Building the Kantorovich potential of three electrons on 7 sites of a honeycomb lattice

A finite lattice model has three electrons, at most one per site. Along two unit vectors at 60°, the sites are A (2,0), B (2,1), C (3,1), D (0,2), E (1,2), F (1,3), G (0,4):

    A
     B C
  D E
     F
    G

The Coulomb pair energy 36/r is rounded to w = 36, 21, 18, 14, 12, 10 at squared distances r² = 1, 3, 4, 7, 9, 12. The mean occupations are ρ = A 0.6, B 0.55, C 0.95, D 0.15, E 0.3, F 0.3, G 0.15. A plan is a mixture of configurations (lists of occupied sites) with these means, and V is the least mean repulsion of any plan. No quantum state with these occupations has less.

The pair energies are
   B  C  D  E  F  G
A 36 21 18 21 14 10
B    36 21 36 21 14
C       14 21 18 12
D          36 21 18
E             36 21
F                36

Given any potential u on the sites, call a configuration's repulsion minus its sum of u its net energy. If c is the lowest of the 35 net energies, averaging gives V ≥ c + Σ u_i ρ_i. Start from the Hartree potential Σ_{j≠i} w_ij ρ_j, rounded: u = A 54, B 78, C 48, D 55, E 72, F 56, G 45. The lowest is BDF, with c = 63 − 78 − 55 − 56 = −126, so V ≥ −126 + 174.3 = 48.3.

If every lowest configuration has at most k electrons in a set S, but ρ(S) > k, raising u on S by δ gains δ(ρ(S) − k), until a fuller configuration ties. Each step scans many sets for an S with a large gain. It lists the configurations that are lowest, then one that ties with them soonest and its present net energy.
1. S = C has ρ = 0.95 but gets none from BDF. ACE has 1 there, at 63 − 54 − 48 − 72 = −111, so δ = 15. Now u = (54, 78, 63, 55, 72, 56, 45), c = −126, V ≥ 62.55.
2. S = ABC has ρ = 2.1 but gets at most 2 from ACE, BDF, CEG. ABC has 3 there, at 93 − 54 − 78 − 63 = −102, so δ = 24. Now u = (78, 102, 87, 55, 72, 56, 45), c = −174, V ≥ 64.95.
3. S = F has ρ = 0.3 but gets none from ABC, ACE. BCF has 1 there, at 75 − 102 − 87 − 56 = −170, so δ = 4. Now u = (78, 102, 87, 55, 72, 60, 45), c = −174, V ≥ 66.15.
4. S = ADFG has ρ = 1.2 but gets 1 from ABC, ACE, BCF. ACF has 2 there, at 53 − 78 − 87 − 60 = −172, so δ = 2. Now u = (80, 102, 87, 57, 72, 62, 47), c = −176, V ≥ 66.55.
5. S = G has ρ = 0.15 but gets none from ABC, ACE, ACF, BCF. BCG has 1 there, at 62 − 102 − 87 − 47 = −174, so δ = 2. Now u = (80, 102, 87, 57, 72, 62, 49), c = −176, V ≥ 66.85.
6. S = D has ρ = 0.15 but gets none from ABC, ACE, ACF, BCF, BCG. BCD has 1 there, at 71 − 102 − 87 − 57 = −175, so δ = 1. Now u = (80, 102, 87, 58, 72, 62, 49), c = −176, V ≥ 67.
7. S = ABDEFG has ρ = 2.05 but gets 2 from ABC, ACE, ACF, BCD, BCF, BCG. ABF has 3 there, at 71 − 80 − 102 − 62 = −173, so δ = 3. Now u = (83, 105, 87, 61, 75, 65, 52), c = −182, V ≥ 67.15.

The lowest configurations can now be mixed into ρ, and such a plan attains the bound:
probability | configuration | repulsion | sum of u
0.3 | ACE | 21 + 21 + 21 = 63 | 245
0.15 | ACF | 21 + 14 + 18 = 53 | 235
0.15 | BCD | 36 + 21 + 14 = 71 | 253
0.15 | BCG | 36 + 14 + 12 = 62 | 244
0.1 | ABC | 36 + 21 + 36 = 93 | 275
0.1 | BCF | 36 + 21 + 18 = 75 | 257
0.05 | ABF | 36 + 14 + 21 = 71 | 253
Hence V = 0.3·63 + 0.15·53 + 0.15·71 + 0.15·62 + 0.1·93 + 0.1·75 + 0.05·71 = 67.15, which is 20.22 below the mean field, Σ_{i<j} w_ij ρ_i ρ_j ≈ 87.37. Relative to that 20.22, the gap was 93% initially, 11% after step 2, 3.0% after step 4 and 0.74% after step 6.

A state with this density exceeds V by its mean net energy above c. The next configurations are ABG (2 above), ACG (3 above), ACD (4 above), ABD (8 above), BCE (8 above) and ABE (12 above). So any state with this density, quantum or classical, whose repulsion is at most 67.35 has at least 90% of its probability on the seven lowest ones.